Ground-state bootstrap of a soft mode with two components

On the whole of ℝ², with ħ = 1, H = ½(p_x² + p_y²) + V and
  V = −(x² + y²) + (x² + y²)² + 0.5x²y² + 3x² + 2xy.
Bound the ground energy E₀ on both sides.

Bounds, including derived ones, are rounded outwards (lower ones down, upper ones up). Widths and growth factors come from the printed numbers, and keep two significant digits.

Expanded, V = x⁴ + 2.5x²y² + y⁴ + 2x² + 2xy − y². The ground state is invariant under (x, y) → (−x, −y). The partial derivatives of V are
  V_x = 4x³ + 5xy² + 4x + 2y
  V_y = 5x²y + 4y³ + 2x − 2y
Stationarity, ⟨[H, O]⟩ = 0, gives
  O = xp_x: ⟨p_x²⟩ = 4⟨x⁴⟩ + 5⟨x²y²⟩ + 4⟨x²⟩ + 2⟨xy⟩
  O = yp_y: ⟨p_y²⟩ = 5⟨x²y²⟩ + 4⟨y⁴⟩ + 2⟨xy⟩ − 2⟨y²⟩
  O = xp_y − yp_x: ⟨x³y⟩ − ⟨xy³⟩ + 2⟨x²⟩ − 6⟨xy⟩ − 2⟨y²⟩ = 0
So E₀ = ⟨ε⟩, with ε = 3x⁴ + 7.5x²y² + 3y⁴ + 4x² + 4xy − 2y².

Every state has ⟨O†O⟩ ≥ 0, and the ground state also has ⟨O†[H, O]⟩ ≥ 0, as O cannot lower its energy. For O = ∂_x + W, with a polynomial W, these are ⟨P⟩ ≥ 0 and ⟨N⟩ ≥ 0, where
  P = xV_x + W² − W_x, N = ½V_xx − 2WV_x + 0.5|∇W|², and likewise in the other variables.

From below:
  O = ∂_x + 2.6x + 0.5y: P₁ = 4x⁴ + 5x²y² + 10.76x² + 4.6xy + 0.25y² − 2.6
  O = ∂_y + 0.5x + y: P₂ = 5x²y² + 4y⁴ + 0.25x² + 3xy − y² − 1
  ε − 0.5P₁ − 0.5P₂ = x⁴ + 2.5x²y² + y⁴ − 1.505x² + 0.2xy − 1.625y² + 1.8
This equals 1.1 + vᵀGv, where the positive pivots of G's Gaussian elimination show that it is a sum of squares:
  v = (y², xy, x², 1), G = [1, 0, 0.9, −0.8125; 0, 0.7, 0, 0.1; 0.9, 0, 1, −0.7525; −0.8125, 0.1, −0.7525, 0.7], pivots ≈ 1.0, 0.70, 0.19, 0.023
Hence E₀ ≥ 1.1.

From above:
  O = ∂_x + 3.28x + 0.276y: N₃ = −26.24x⁴ − 2.208x³y − 32.8x²y² − 2.76xy³ − 20.24x² − 15.328xy + 1.396y² + 7.417288
  O = ∂_y + 0.276x + 2.89y: N₄ = −2.76x³y − 28.9x²y² − 2.208xy³ − 23.12y⁴ + 1.396x² − 10.456xy + 17.56y² + 3.214138
  −ε − 0.15N₃ − 0.15N₄ = 0.936x⁴ + 0.7452x³y + 1.755x²y² + 0.7452xy³ + 0.468y⁴ − 1.1734x² − 0.1324xy − 0.8434y² − 1.5947139
This equals −2.19 + vᵀGv:
  v = (y², xy, x², 1), G = [0.468, 0.3726, 0.5, −0.4217; 0.3726, 0.755, 0.3726, −0.0662; 0.5, 0.3726, 0.936, −0.5867; −0.4217, −0.0662, −0.5867, 0.5952861], pivots ≈ 0.47, 0.46, 0.40, 0.020
Hence E₀ ≤ 2.19.

Give weight 1 to x and y and weight 2 to each momentum. Both conditions, for all O up to a total weight, and stationarity, for products of two such O, form a semidefinite program in the moments. Its least and greatest ⟨H⟩ bound E₀, and its duals are checked exactly. The width between the bounds is relative to the zero-point energy, E₀ − min V ≈ 2.00.

constraints | free moments | lower | upper | width | seconds
⟨V⟩ with position moments only | 8 | −0.4095 | none | — | 0.01
weight 2, without ⟨O†[H, O]⟩ ≥ 0 | 7 | 1.14 | none | — | 0.01
weight 2 (8 operators) | 7 | 1.14 | 2.03 | 0.45 | 0.02
weight 3 (16 operators) | 15 | 1.5845 | 1.679 | 0.047 | 0.04
weight 4 (30 operators) | 24 | 1.591448 | 1.5928 | 6.8×10⁻⁴ | 0.1
weight 5 (50 operators) | 39 | 1.59149198 | 1.5914949 | 1.5×10⁻⁶ | 0.5
weight 6 (80 operators) | 55 | 1.59149217 | 1.59149219 | 1.0×10⁻⁸ | 2

Trial states give E₀ ≤ 1.649 (Hartree product) and E₀ ≤ 1.59149218 (44 oscillator states a variable). The bootstrap's upper bound passes the first at weight 4.

With constraints left out at weight 4, each bound's distance from the opposite end of the best interval, [1.59149217, 1.59149218], grows by the factor in brackets:

restriction | lower | upper
momenta appear in no product | 1.578 (×310) | 2.00 (×310)
no product of two momenta | 1.59108 (×9.3) | 1.5939 (×1.8)
no O above weight 2 mixes variables | 1.580 (×260) | 1.642 (×39)
⟨O†O⟩ only without momenta | 1.511 (×1800) | 1.666 (×57)
no O of weight 4 acts on x | 1.59074 (×17) | 1.632 (×31)

The same constraints bound other means. The further columns are uncertified.

mean of | certified at weight 4 | a loose optimum at weight 2, without ⟨O†[H, O]⟩ ≥ 0 | Hartree product state
x² | [0.18945, 0.18955] | 0.2134 | 0.18
y² | [0.3511, 0.3526] | 0.59 | 0.33
xy | [−0.05163, −0.05114] | −0.12 | 0 within 10⁻⁴
x⁴ | [0.10309, 0.10323] | 0.1568 | 0.094
p_x² | [1.38692, 1.38762] | 1.32 | 1.39

The loose optimum has ⟨x⁴⟩/⟨x²⟩² = 3.44, while the true ratio is in [2.869, 2.877]. The covariance of x and y is in [−0.05163, −0.05114], so they are anticorrelated. O = −0.34x + y + 0.02x³ − 0.07x²y + 0.1xy² has zero mean, ⟨O[H, O]⟩ ≤ 0.5216 and ⟨O²⟩ ≥ 0.3838, so E₁ − E₀ ≤ 1.360 (diagonalization gives 1.333).